Spectral gap of a quantum graph with twelve vertices and 15 wires

The wires are AC, AI, BD, BJ, EK of length 1; CD, DE, DF, EG, FH, HL of length 2; AB, CF, DG, GH of length 4. The Hamiltonian is −d²/dx², with ψ continuous and outgoing slopes that add up to zero at each vertex, so λ₁ = 0. Bound the gap λ₂. Does an extra wire raise it or lower it?

Bounds are rounded outwards (lower ones down, upper ones up). Percentages and ratios come from the printed bounds.

Cutting AI, BJ, EK or HL disconnects the graph, so rearrangement compares it only with an interval of the same length 33 (Nicaise): λ₂ ≥ π²/1089 ≥ 0.00906.

From above, take ψ linear on each wire, with A = −8, B = −5, C = −6, D = −2, E = 2, F = 1, G = 5, H = 8, I = −8, J = −5, K = 2, L = 10.

wire | ℓ | ∫ψ′² | ∫ψ | ∫ψ²
AB | 4 | 9/4 | −26 | 172
AC | 1 | 4 | −7 | 148/3
AI | 1 | 0 | −8 | 64
BD | 1 | 9 | −7/2 | 13
BJ | 1 | 0 | −5 | 25
CD | 2 | 8 | −8 | 104/3
CF | 4 | 49/4 | −10 | 124/3
DE | 2 | 8 | 0 | 8/3
DF | 2 | 9/2 | −1 | 2
DG | 4 | 49/4 | 6 | 76/3
EG | 2 | 9/2 | 7 | 26
EK | 1 | 0 | 2 | 4
FH | 2 | 49/2 | 9 | 146/3
GH | 4 | 9/4 | 26 | 172
HL | 2 | 2 | 18 | 488/3
all | 33 | 187/2 | −1/2 | 2528/3

With its mean removed, λ₂ ≤ (187/2)/(2528/3 − (−1/2)²/33) = 242/2181 ≤ 0.1110.

On all such functions, ∫ψ′² − 0.108∫ψ² has the diagonal (2.034, 2.034, 1.498, 2.354, 1.82, 0.962, 0.64, 0.962, 0.964, 0.964, 0.964, 0.428) and the off-diagonals −1.018 for ℓ = 1, −0.536 for ℓ = 2 and −0.322 for ℓ = 4. Of its pivots 2.03, 1.98, 0.975, 1.44, 1.62, 0.428, 0.123, −3.36, 0.543, 0.637, 0.255, 0.018, one is negative, so these functions' gap exceeds 0.108. The rest of a general ψ vanishes at the vertices, adds its energy without a cross term, and costs at least π²/16. By Cauchy–Schwarz, 1/λ₂ ≤ 1/0.108 + 16/π², so λ₂ ≥ 0.09190. Dividing the wires into equal elements, the same two arguments give:

length | nodes | lower | upper | width/upper | time
1 | 30 | 0.1016 | 0.1027 | 1.1% | 2 ms
1/2 | 63 | 0.10177 | 0.10205 | 0.27% | 3 ms
1/4 | 129 | 0.101812 | 0.101879 | 0.066% | 10 ms
1/8 | 261 | 0.101821 | 0.101838 | 0.017% | 50 ms

On a wire of length ℓ, a solution of energy k² is fixed by its end values, which allows an exact count. The number of levels below k² is Σ⌊kℓ/π⌋ plus the number of negative Gaussian pivots of the vertex matrix with diagonal Σ cot kℓ and off-diagonals −1/sin kℓ.

Here every kℓ is below π, so only the pivots count.

k | pivots, A to L | count
0.31909 | 6.36, 6.19, 3.04, 4.48, 5.09, 1.26, 0.217, −22.7, 1.53, 1.93, 0.765, 0.00019 | 1
0.3191 | 6.36, 6.18, 3.04, 4.48, 5.09, 1.26, 0.217, −22.7, 1.53, 1.93, 0.764, −1.1×10⁻⁵ | 2

The count alone gives 0.1018184 ≤ λ₂ ≤ 0.1018249, and its lower bound is 11 times the first one. The elements' best lower bound is sharper, so in all 0.101821 ≤ λ₂ ≤ 0.1018249.

An extra wire adds both a connection and some length. The same count is repeated for four of the 66 pairs of vertices, starting where the trial ψ differs most.

added | ℓ | trial ψ at its vertices | new λ₂ ≥ | new λ₂ ≤ | change of midpoint
AL | 1 | −8, 10 | 0.13832 | 0.13833 | +36%
AL | 3 | −8, 10 | 0.12605 | 0.12606 | +24%
AL | 8 | −8, 10 | 0.081633 | 0.081634 | −20%
EI | 1 | 2, −8 | 0.11580 | 0.11581 | +14%
EI | 3 | 2, −8 | 0.10920 | 0.10921 | +7.2%
EI | 8 | 2, −8 | 0.083645 | 0.083646 | −18%
BF | 1 | −5, 1 | 0.11162 | 0.11163 | +9.6%
BF | 3 | −5, 1 | 0.10687 | 0.10688 | +5.0%
BF | 8 | −5, 1 | 0.095976 | 0.095977 | −5.7%
GK | 1 | 5, 2 | 0.10176 | 0.10178 | −0.05%
GK | 3 | 5, 2 | 0.095610 | 0.095611 | −6.1%
GK | 8 | 5, 2 | 0.068080 | 0.068081 | −33%

Among these, the largest rise is 36%, for AL of length 1, and the largest fall is 33%, for GK of length 8.